A dilute three-dimensional Bose gas with two repulsive steps

Spinless bosons fill space, with ħ = mass = 1 and a pair potential v(r) that is 100 up to r = 0.9, 36 up to r = 1 and 0 beyond. We bound the ground-state energy per particle, e, in the thermodynamic limit, at the densities n = 0.0002, n = 0.000005, n = 2×10⁻¹¹ and n = 5×10⁻¹⁶.

Bounds on e are rounded outwards (lower ones down, upper ones up), and the gaps between them come from the printed numbers. Each k² is rounded down.

Solve ∇²f = vf outwards, with sinh(κr)/r and cosh(κr)/r, κ = √v: κ = 10 gives f′/f = 8.889 at r = 0.9 and κ = 6 gives f′/f = 5.9772 at r = 1. Matching 1 − a/r gives the scattering length a = 5.9772/6.9772 = 0.85668. Energies marked * are in units of the dilute limit, 2πna. The mean field would give e* ≤ 32.162.

Dyson's lemma. If −∇²f + vf = k²f has f > 0 and f′ ≥ 0 up to R, then integrating along rays in the other particles' Voronoi cells gives H ≥ k²X/2, where X counts the particles with a neighbour within R. The others form a packing, so their share is at most √2/(nR³) (Hales), and e ≥ k²(1 − share)/2.

From above, take such an f with f′(b) just above 0, scaled to 1 from b on. Its product over pairs has e = (n/2)∫g(v − ½∇²ln f) (Jackson–Feenberg). The bracket is nonnegative, and as f ≤ 1 the pair distribution obeys g ≤ f²/(1 − h)², with h = n∫(1 − f²). So e ≤ e₂/(1 − h)², where e₂ = (n/2)∫(f′² + vf²).

Quantity | n = 0.0002 | n = 0.000005 | n = 2×10⁻¹¹ | n = 5×10⁻¹⁶
na³ | 0.000126 | 3.14×10⁻⁶ | 1.26×10⁻¹¹ | 3.14×10⁻¹⁶
R | 24 | 85 | 5500 | 190000
k² | 0.000198 | 0.00000426 | 1.54×10⁻¹¹ | 3.74×10⁻¹⁶
packed share | 0.5115 | 0.461 | 0.425 | 0.412
e* ≥ | 0.0449 | 0.0426 | 0.0411 | 0.0408
b | 8 | 30 | 2000 | 60000
h | 0.02913 | 0.00985 | 0.000172 | 3.90×10⁻⁶
e₂* | 1.14433 | 1.03527 | 1.0005 | 1.0000
e* ≤ | 1.2141 | 1.0560 | 1.0009 | 1.0001

Cells (Lieb–Yngvason). In Neumann cells of side ℓ, keep a share η of the kinetic energy, with gap Δ = ηπ²/(2ℓ²), and turn the rest into UX, with U = (1 − η)k²/2. In the constant state |0⟩ of p particles, let q be the chance that a pair is within R, and q₀ ≤ 1 its value without walls. Then ⟨X⟩ ≥ x = p(q/q₀)(1 − (1 − q₀)^(p−1)), and counting pairs gives ⟨X²⟩/⟨X⟩ ≤ w = min(p, p(p − 1)q[2 + (p − 2)(4q₀ + (p − 3)q)]/x). Since X ≥ X|0⟩⟨0|X/⟨X⟩, the cell's energy Eₚ is at least the smaller root of E² − (Δ + Uw)E + ΔUx, and E₁ = 0. If Eₚ ≥ μp − c up to a p at which Eₚ ≥ μp, superadditivity extends that to all p, and e ≥ μ − c/(nℓ³). The tables show a few p, and their x, w and Eₚ* use unrounded inputs.

n = 0.0002: ℓ = 22, R = 8.9, k² = 0.00437 and η = 0.49 give Δ* = 4.64, U* = 1.04 and q = 0.1677. Take μ* = 0.2489.
p | 2 | 4 | 6
x | 0.3354 | 1.506 | 2.913
w | 2.000 | 4.000 | 6.000
Eₚ* | 0.2494 | 0.9203 | 1.496
Eₚ* − μ*p | −0.2484 | −0.0753 | 0.0026
The worst of all p ≤ 6 is p = 1, so e* ≥ 0.2489 − 0.2489/2.1296, which certifies 0.132.

n = 0.000005: ℓ = 84, R = 28, k² = 0.000123 and η = 0.41 give Δ* = 10.7, U* = 1.35 and q = 0.1033. Take μ* = 0.3641.
p | 2 | 6 | 10
x | 0.2066 | 2.276 | 5.199
w | 2.000 | 6.000 | 10.00
Eₚ* | 0.2262 | 1.946 | 3.644
Eₚ* − μ*p | −0.502 | −0.2386 | 0.003
The worst of all p ≤ 10 is p = 2, so e* ≥ 0.3641 − 0.502/2.96352, which certifies 0.194.

n = 2×10⁻¹¹: ℓ = 8400, R = 1200, k² = 1.48×10⁻⁹ and η = 0.15 give Δ* = 97.4, U* = 5.84 and q = 0.01034. Take μ* = 0.9939.
p | 2 | 5 | 11 | 22 | 32
x | 0.02069 | 0.2031 | 1.077 | 4.238 | 8.585
w | 2.000 | 2.249 | 3.363 | 7.789 | 14.90
Eₚ* | 0.1080 | 1.056 | 5.496 | 19.55 | 32.07
Eₚ* − μ*p | −1.8798 | −3.9135 | −5.4369 | −2.3158 | 0.2652
The worst of all p ≤ 32 is p = 11, so e* ≥ 0.9939 − 5.4369/11.85408, which certifies 0.535.

n = 5×10⁻¹⁶: ℓ = 440000, R = 30000, k² = 9.51×10⁻¹⁴ and η = 0.068 give Δ* = 644, U* = 16.5 and q = 0.001228. Take μ* = 1.538.
p | 2 | 21 | 43 | 99 | 155
x | 0.002456 | 0.5094 | 2.159 | 11.18 | 26.53
w | 2.000 | 2.553 | 4.348 | 14.87 | 34.67
Eₚ* | 0.03848 | 7.966 | 33.57 | 163.4 | 311.4
Eₚ* − μ*p | −3.03752 | −24.332 | −32.564 | 11.138 | 73.01
The worst of all p ≤ 155 is p = 43, so e* ≥ 1.538 − 32.564/42.592, which certifies 0.773.

Result | n = 0.0002 | n = 0.000005 | n = 2×10⁻¹¹ | n = 5×10⁻¹⁶
e* ≥, cells reoptimized for Temple's Ux(Δ − Uw)/(Δ − Ux) | 0.0714 | 0.170 | 0.523 | 0.770
best gap/upper bound | 89% | 82% | 47% | 23%